Checking a proposed bound for a multi-spin Ising model in a transverse field on a sawtooth ring of three triangles

Each site has a spin ½ with Pauli matrices X, Y, Z, and a string is a product of these. A bound on the lowest eigenvalue E₀ is claimed by adding the numbered lines. Is the proof sound, and is the claim true?
  (a) H = −Z₁Z₂Z₃ − Z₁Z₃Z₅ − Z₁Z₅Z₆ − Z₃Z₄Z₅ − 2X₁ − 2X₂ − 2X₃ − 2X₄ − 2X₅ − 2X₆
    (1) −2X₁ ≥ −2
    (2) −2X₂ ≥ −2
    (3) −2X₃ − Z₁Z₂Z₃ ≥ −√5, as these anticommute
    (4) −2X₄ − Z₃Z₄Z₅ ≥ −√5, as these anticommute
    (5) −2X₅ − Z₁Z₃Z₅ ≥ −√5, as these anticommute
    (6) −2X₆ − Z₁Z₅Z₆ ≥ −√5, as these anticommute
    Claim: E₀ ≥ −4 − 4√5
  (b) H = Z₁Z₂Z₃ − Z₁Z₃Z₅ − 3Z₁Z₅Z₆ − 3Z₃Z₄Z₅ − 2X₁ − 2X₂ − 5X₃ − 5X₄ − 3X₅ − 2X₆
    (1) −2X₁ ≥ −2
    (2) −2X₂ + Z₁Z₂Z₃ ≥ −√5, as these anticommute
    (3) −Z₁Z₃Z₅ ≥ −1
    (4) −5X₃ − 5X₄ − 3Z₃Z₄Z₅ ≥ −√59, as these anticommute
    (5) −3X₅ − 3Z₁Z₅Z₆ ≥ −3√2, as these anticommute
    (6) −2X₆ ≥ −2
    Claim: E₀ ≥ −5 − 3√2 − √5 − √59
  (c) H = 2Z₁Z₂Z₃ + 2Z₁Z₃Z₅ + 2Z₁Z₅Z₆ + 2Z₃Z₄Z₅ − X₁ − 2X₂ − X₃ − 2X₄ − X₅ − 2X₆
    (1) −X₁ ≥ −1
    (2) −2X₂ + 2Z₁Z₂Z₃ ≥ −2√2, as these anticommute
    (3) −X₃ ≥ −1
    (4) −2X₄ + 2Z₃Z₄Z₅ ≥ −2√2, as these anticommute
    (5) 2Z₁Z₃Z₅ ≥ −2
    (6) −2X₆ + 2Z₁Z₅Z₆ ≥ −2√2, as these anticommute
    Claim: E₀ ≥ −4 − 6√2

Proved bounds are rounded outwards (lower ones down, upper ones up). Percentages come from the rounded numbers as printed.

(a) Line by line:
(1) (−2X₁)² = 4, so the minimum is −2.
(2) (−2X₂)² = 4, so the minimum is −2.
(3) (−2X₃ − Z₁Z₂Z₃)² = 5, so the minimum is −√5.
(4) (−2X₄ − Z₃Z₄Z₅)² = 5, so the minimum is −√5.
(5) (−2X₅ − Z₁Z₃Z₅)² = 5, so the minimum is −√5.
(6) (−2X₆ − Z₁Z₅Z₆)² = 5, so the minimum is −√5.
The left sides add up to H. So the proof is sound, and E₀ ≥ −4 − 4√5 ≥ −12.9443.

For an upper bound, take these blocks side by side (unnormalized, with Z = 1 on ↑):
  6|↑↑↑⟩ + 5|↑↑↓⟩ + 5|↑↓↑⟩ + 6|↑↓↓⟩ + 5|↓↑↑⟩ + 6|↓↑↓⟩ + 6|↓↓↑⟩ + 5|↓↓↓⟩ on sites 1, 3 and 5, with ⟨X₁⟩ = ⟨X₃⟩ = ⟨X₅⟩ = 60/61, ⟨Z₁Z₃⟩ = ⟨Z₁Z₅⟩ = ⟨Z₃Z₅⟩ = 0, ⟨Z₁Z₃Z₅⟩ = 11/61
  |↑⟩ + |↓⟩ on site 2, with ⟨X₂⟩ = 1, ⟨Z₂⟩ = 0
  |↑⟩ + |↓⟩ on site 4, with ⟨X₄⟩ = 1, ⟨Z₄⟩ = 0
  |↑⟩ + |↓⟩ on site 6, with ⟨X₆⟩ = 1, ⟨Z₆⟩ = 0
A term's mean is the product of its parts' means in the blocks. This gives ⟨H⟩ = −11/61 − 2·(60/61) − 2 − 2·(60/61) − 2 − 2·(60/61) − 2 = −737/61 ≤ −12.0819.

Hence −12.9443 ≤ E₀ ≤ −12.0819, a gap of 7.1% of the trial energy's depth below the spectrum's mean (at 0). Numerically (uncertified) E₀ ≈ −12.3399, so the lower bound has 70% of the slack.

(b) Line by line:
(1) (−2X₁)² = 4, so the minimum is −2.
(2) (−2X₂ + Z₁Z₂Z₃)² = 5, so the minimum is −√5.
(3) (−Z₁Z₃Z₅)² = 1, so the minimum is −1.
(4) X₃ and X₄ commute, and leave the cross term 2(−5X₃)(−5X₄) = 50X₃X₄. The square is 59 + 50X₃X₄, so the minimum is −√109, not −√59.
(5) (−3X₅ − 3Z₁Z₅Z₆)² = 18, so the minimum is −3√2.
(6) (−2X₆)² = 4, so the minimum is −2.
The left sides add up to H. With line (4) corrected, the argument proves only E₀ ≥ −2 − √5 − 1 − √109 − 3√2 − 2 = −5 − 3√2 − √5 − √109 ≥ −21.9191, against the claimed −5 − 3√2 − √5 − √59 ≈ −19.1599.

For an upper bound, start from the state with X₁ = X₂ = X₃ = X₄ = X₅ = X₆ = 1. With c = cos θ and s = sin θ, U = exp(iθG/2) has U†PU = cP + i·sPG if P anticommutes with G. Apply U in turn for
  G = Y₁Z₅Z₆, c₁ = 12/13, s₁ = 5/13
  G = Y₃Z₄Z₅, c₂ = 40/41, s₂ = 9/41
Only products of the fixed strings have nonzero means in the starting state, so ⟨Z₁Z₂Z₃⟩ = ⟨Z₁Z₃Z₅⟩ = 0, ⟨Z₁Z₅Z₆⟩ = s₁ = 5/13, ⟨Z₃Z₄Z₅⟩ = s₂ = 9/41, ⟨X₁⟩ = ⟨X₆⟩ = c₁ = 12/13, ⟨X₂⟩ = 1, ⟨X₃⟩ = ⟨X₄⟩ = c₂ = 40/41, ⟨X₅⟩ = c₁c₂ = 480/533. This gives ⟨H⟩ = −3·(5/13) − 3·(9/41) − 2·(12/13) − 2 − 5·(40/41) − 5·(40/41) − 3·(480/533) − 2·(12/13) ≤ −19.9624. That is below the claimed bound, so the claim is false.

Hence −21.9191 ≤ E₀ ≤ −19.9624, a gap of 9.8% of the trial energy's depth below the spectrum's mean (at 0). Numerically E₀ ≈ −20.0849, so the lower bound has 94% of the slack.

(c) Line by line:
(1) (−X₁)² = 1, so the minimum is −1.
(2) (−2X₂ + 2Z₁Z₂Z₃)² = 8, so the minimum is −2√2.
(3) (−X₃)² = 1, so the minimum is −1.
(4) (−2X₄ + 2Z₃Z₄Z₅)² = 8, so the minimum is −2√2.
(5) (2Z₁Z₃Z₅)² = 4, so the minimum is −2.
(6) (−2X₆ + 2Z₁Z₅Z₆)² = 8, so the minimum is −2√2.
The left sides add up to H − (−X₅), not to H. With the missing term bounded by its size, the argument proves only E₀ ≥ −1 − 2√2 − 1 − 2√2 − 2 − 2√2 − 1 = −5 − 6√2 ≥ −13.4853, against the claimed −4 − 6√2 ≈ −12.4853.

For an upper bound, start from the state with X₁ = X₂ = X₃ = X₄ = X₅ = X₆ = 1. Apply U in turn for
  G = Z₁Z₃Y₅, c₁ = 4/5, s₁ = −3/5
  G = Z₁Z₅Y₆, c₂ = 15/17, s₂ = −8/17
  G = Z₃Y₄Z₅, c₃ = 15/17, s₃ = −8/17
  G = Z₁Y₂Z₃, c₄ = 15/17, s₄ = −8/17
Then ⟨Z₁Z₂Z₃⟩ = s₄ = −8/17, ⟨Z₁Z₃Z₅⟩ = s₁ = −3/5, ⟨Z₁Z₅Z₆⟩ = s₂ = −8/17, ⟨Z₃Z₄Z₅⟩ = s₃ = −8/17, ⟨X₁⟩ = c₁c₂c₄ = 180/289, ⟨X₂⟩ = c₄ = 15/17, ⟨X₃⟩ = c₁c₃c₄ = 180/289, ⟨X₄⟩ = c₃ = 15/17, ⟨X₅⟩ = c₁c₂c₃ = 180/289, ⟨X₆⟩ = c₂ = 15/17. This gives ⟨H⟩ = 2·(−8/17) + 2·(−3/5) + 2·(−8/17) + 2·(−8/17) − 180/289 − 2·(15/17) − 180/289 − 2·(15/17) − 180/289 − 2·(15/17) ≤ −11.1861. That does not contradict the claim.

On any set of mutually anticommuting strings P, Σ⟨P⟩² ≤ 1, because the operator Σ⟨P⟩P has the mean Σ⟨P⟩² and squares to that same number. These inequalities can be added with weights. The weighted sets
  1 × {Z₁Z₂Z₃, X₁}
  8 × {Z₁Z₂Z₃, X₂}
  3 × {Z₁Z₃Z₅, X₁}
  3 × {Z₁Z₃Z₅, X₃}
  3 × {Z₁Z₃Z₅, X₅}
  1 × {Z₃Z₄Z₅, X₃}
  8 × {Z₃Z₄Z₅, X₄}
  1 × {Z₁Z₅Z₆, X₅}
  8 × {Z₁Z₅Z₆, X₆}
add up to 9⟨Z₁Z₂Z₃⟩² + 9⟨Z₁Z₃Z₅⟩² + 9⟨Z₁Z₅Z₆⟩² + 9⟨Z₃Z₄Z₅⟩² + 4⟨X₁⟩² + 8⟨X₂⟩² + 4⟨X₃⟩² + 8⟨X₄⟩² + 4⟨X₅⟩² + 8⟨X₆⟩² ≤ 36. By Cauchy–Schwarz, with each squared coupling divided by its coefficient in that sum,
  ⟨H⟩² ≤ 36·(4/9 + 4/9 + 4/9 + 4/9 + 1/4 + 4/8 + 1/4 + 4/8 + 1/4 + 4/8) = 145,
so E₀ ≥ −√145 ≥ −12.0416. The claim is true, though its proof was not sound.

Hence −12.0416 ≤ E₀ ≤ −11.1861, a gap of 7.6% of the trial energy's depth below the spectrum's mean (at 0). Numerically E₀ ≈ −11.3526, so the lower bound has 81% of the slack.